# Selected configuration interaction with a rigorous bound on everything left out: 4 electrons in 6 orbitals of BeO at 1.14 Å

BeO, with its nuclei 1.14 Å apart along z. We keep 4 electrons in 6 localized RHF/cc-pVTZ orbitals, and freeze the other 8. Filled in the mean field: 1 = πx(Be–O), 2 = σ(Be–O). Empty: 3 = πx*(Be–O), 4 = πy*(Be–O), 5 = σ*(Be–O), 6 = sp(Be). The exchange integrals (pq|pq) listed below are rounded up, to keep the repulsion positive.

H = Σ h_pq E_pq + ½ Σ (pq|rs) (E_pq E_rs − δ_qr E_ps), where E_pq = a†_p↑ a_q↑ + a†_p↓ a_q↓. It is defined by these rounded integrals, in units of 5 millihartree, with h_pq = h_qp and (pq|rs) = (qp|rs) = (rs|pq). Any others are zero.
h11 = −453, h22 = −648, h33 = −269, h44 = −277, h55 = −225, h66 = −227, h13 = 87, h25 = 69, h26 = 19, h56 = −30
(11|11) = 125, (11|22) = 134, (11|33) = 86, (11|44) = 80, (11|55) = 84, (11|66) = 55, (22|22) = 164, (22|33) = 90, (22|44) = 90, (22|55) = 93, (22|66) = 58, (33|33) = 77, (33|44) = 70, (33|55) = 68, (33|66) = 66, (44|44) = 77, (44|55) = 68, (44|66) = 66, (55|55) = 69, (55|66) = 56, (66|66) = 85
(12|12) = 25, (13|13) = 22, (14|14) = 3, (15|15) = 6, (16|16) = 2, (23|23) = 7, (24|24) = 7, (25|25) = 14, (26|26) = 2, (34|34) = 4, (35|35) = 6, (36|36) = 10, (45|45) = 6, (46|46) = 10, (56|56) = 5
(11|13) = −30, (11|25) = −21, (11|26) = −5, (11|56) = 7, (22|13) = −34, (22|25) = −29, (22|26) = −9, (22|56) = 8, (33|13) = −8, (33|25) = −8, (33|26) = −2, (33|56) = 2, (44|13) = −8, (44|25) = −8, (44|26) = −2, (44|56) = 2, (55|13) = −10, (55|25) = −9, (55|26) = −3, (55|56) = 4, (66|13) = 7, (66|25) = 1, (66|56) = −7
(12|15) = −2, (12|16) = 1, (12|23) = −10, (12|35) = 9, (12|36) = 4, (13|25) = 14, (13|26) = 3, (13|56) = −2, (15|16) = 2, (15|23) = 4, (15|35) = 1, (15|36) = 3, (16|23) = 1, (16|35) = 1, (16|36) = 4, (23|35) = −2, (23|36) = 1, (24|45) = −2, (24|46) = 1, (25|26) = 3, (25|56) = −2, (35|36) = 4, (45|46) = 4

Proved bounds are rounded outwards, and the gaps between them come from the printed numbers. Means, estimates and other approximate numbers below are rounded one at a time, so a list of them can miss its exact total in the last digit, and one that shows as zero may just be small.

Let E be the lowest energy of 4 electrons with total spin 0. Diagonalizing H among a few configurations gives an upper bound, and second-order perturbation theory estimates what the others add. The aim is to turn that estimate into a lower bound, without using any matrix element between two of the others. Write n1 = E_11, T12 = E_12 + E_21 and so on.

## A cheap bound that depends only on the occupations

Let δn = n − (2, 2, 0, 0, 0, 0), and let X_pq be δn_p for p = q and T_pq for p < q. Let W = ½ Σ (pq|rs) X_pq X_rs, summed over p ≤ q and r ≤ s. Then H − W is a one-electron operator, which is h plus the mean field's Hartree potential, less its Hartree energy and the self-interaction ½ Σ (pr|rq) E_pq:
H − W = −1490 − 26.5 δn1 − 161.5 δn2 + 20 δn3 + 9.5 δn4 + 76 δn5 − 58 δn6 − 19.5 T13 − 9 T25 − 5 T26 − 5 T56
Completing the square on each T in W leaves a screened repulsion between the δn alone. Rounded, with its diagonal lowered until an exact Cholesky factorization shows that W − W′ is a sum of squares, it is
W′ = 39 δn1² + 44.5 δn2² + 35.5 δn3² + 35.5 δn4² + 29.5 δn5² + 34.5 δn6² + 80 δn1 δn2 + 73 δn1 δn3 + 67 δn1 δn4 + 66 δn1 δn5 + 69 δn1 δn6 + 72 δn2 δn3 + 72 δn2 δn4 + 68 δn2 δn5 + 70 δn2 δn6 + 65 δn3 δn4 + 62 δn3 δn5 + 68 δn3 δn6 + 62 δn4 δn5 + 68 δn4 δn6 + 62 δn5 δn6
Squaring a_p ± a_q and its adjoint shows that ±T_pq is at most n_p + n_q, at most 4 − n_p − n_q, and so at most 2. Bound each T in H − W by the first of these if the mean field puts fewer than two electrons in p and q, by the second if it puts more, and otherwise by 2. Then H ≥ M, where
M = −1557 − 26.5 δn1 − 161.5 δn2 + 20 δn3 + 9.5 δn4 + 71 δn5 − 63 δn6 + W′

From here on, write the occupations in a row, and measure energies from that of the mean-field determinant 220000, which is −1427. M is −130 there, so it is a poor bound by itself. But it is positive for most occupations, and only 14 of the 90 ways to occupy the orbitals with this spin have M ≤ 0:
220000: −130, 210001: −22.5, 121000: −82, 120100: −86.5, 120010: −30, 120001: −162, 110002: −44.5, 022000: −31, 021100: −35.5, 021001: −110, 020200: −28, 020101: −108.5, 020011: −57, 020002: −185

## Completing the square on the coupling

Let P project on some chosen occupations, with all their spin couplings, and Q on the rest. Take an energy L below the M of all the rest, and let D = Q (M − L) Q and C = Q H P. Then
H − L = (D + C)† D⁻¹ (D + C) + Q (H − M) Q + [P (H − L) P − C† D⁻¹ C].
The first two terms are nonnegative, so E ≥ L whenever the small matrix in brackets is. That matrix is second-order perturbation theory, with M in its denominators in place of the true energies. In each round below, the matrix in brackets was checked to be positive in exact arithmetic, and the upper bound, which is the lowest eigenvalue of PHP rounded up, was checked too. We stop if the two bounds differ by less than 1 millihartree plus 12% of the upper bound's size. Start with P as the occupations just listed.

## Round 1

P has 14 states. The upper bound is −2.98, and the highest L that works is −9.22. The lowest eigenvector x of the matrix in brackets has its main weights of about 0.97 on 220000.
For the main occupations outside P, the table shows the length v of the part of Hx that has them, the mean energy H̄ of that part, and how much it lowers the energy of x in perturbation theory and in the bound. The table has up to ten of them, those for which its last column is largest.

| occupations | v | H̄ | M | v²/(H̄ − L) | v²/(M − L) |
| --- | --- | --- | --- | --- | --- |
| 202000 | 5.28 | 485.0 | 265 | 0.06 | 0.10 |
| 200200 | 6.86 | 483.0 | 244 | 0.10 | 0.19 |
| 200020 | 13.61 | 589.0 | 359 | 0.31 | 0.50 |
| 200011 | 5.36 | 525.0 | 229 | 0.05 | 0.12 |
| 200002 | 2.12 | 493.0 | 103 | 0.01 | 0.04 |
| 111010 | 24.48 | 407.9 | 160.5 | 1.44 | 3.53 |
| 111001 | 9.60 | 337.6 | 32.5 | 0.27 | 2.21 |
| 020020 | 5.88 | 258.0 | 75 | 0.13 | 0.41 |
| 012010 | 2.25 | 503.0 | 215.5 | 0.01 | 0.02 |
| 010012 | 1.27 | 513.0 | 65.5 | 0.00 | 0.02 |

Summed over everything outside P, with unrounded values, the energy of x is lowered by about 2.40 in perturbation theory and by 7.21 in the bound.
In the table, the difference is largest for 111010 and 111001, so move those into P.

## Round 2

P has 18 states. The upper bound is −4.54, and the highest L that works is −6.16. The lowest eigenvector x of the matrix in brackets has its main weights of about 0.98 on 220000.

| occupations | v | H̄ | M | v²/(H̄ − L) | v²/(M − L) |
| --- | --- | --- | --- | --- | --- |
| 202000 | 5.87 | 485.0 | 265 | 0.07 | 0.13 |
| 200200 | 6.76 | 483.0 | 244 | 0.09 | 0.18 |
| 200020 | 13.00 | 589.0 | 359 | 0.28 | 0.46 |
| 200011 | 3.88 | 525.0 | 229 | 0.03 | 0.06 |
| 200002 | 1.91 | 493.0 | 103 | 0.01 | 0.03 |
| 101020 | 2.03 | 724.0 | 415 | 0.01 | 0.01 |
| 020020 | 6.61 | 258.0 | 75 | 0.17 | 0.54 |
| 012010 | 6.07 | 503.0 | 215.5 | 0.07 | 0.17 |
| 012001 | 1.69 | 446.0 | 90.5 | 0.01 | 0.03 |
| 002020 | 3.35 | 845.0 | 474 | 0.01 | 0.02 |

Summed over everything outside P, with unrounded values, the energy of x is lowered by about 0.75 in perturbation theory and by 1.66 in the bound.
In the table, the difference is largest for 200200, 200020, 020020 and 012010, so move those into P.

## Round 3

P has 22 states. The upper bound is −5.11, and the highest L that works is −5.43. The lowest eigenvector x of the matrix in brackets has its main weights of about 0.98 on 220000.

Summed over everything outside P, with unrounded values, the energy of x is lowered by about 0.15 in perturbation theory and by 0.33 in the bound.
The two bounds are now close, so stop here.

## Result

So −1432.43 ≤ E ≤ −1432.11 is proved for this Hamiltonian. The window is 0.32 wide (about 1.6 millihartree), against the 5.11 by which the upper bound lies below the mean-field determinant. Diagonalizing in floating point gives E ≈ −1432.25, which isn't part of the proof.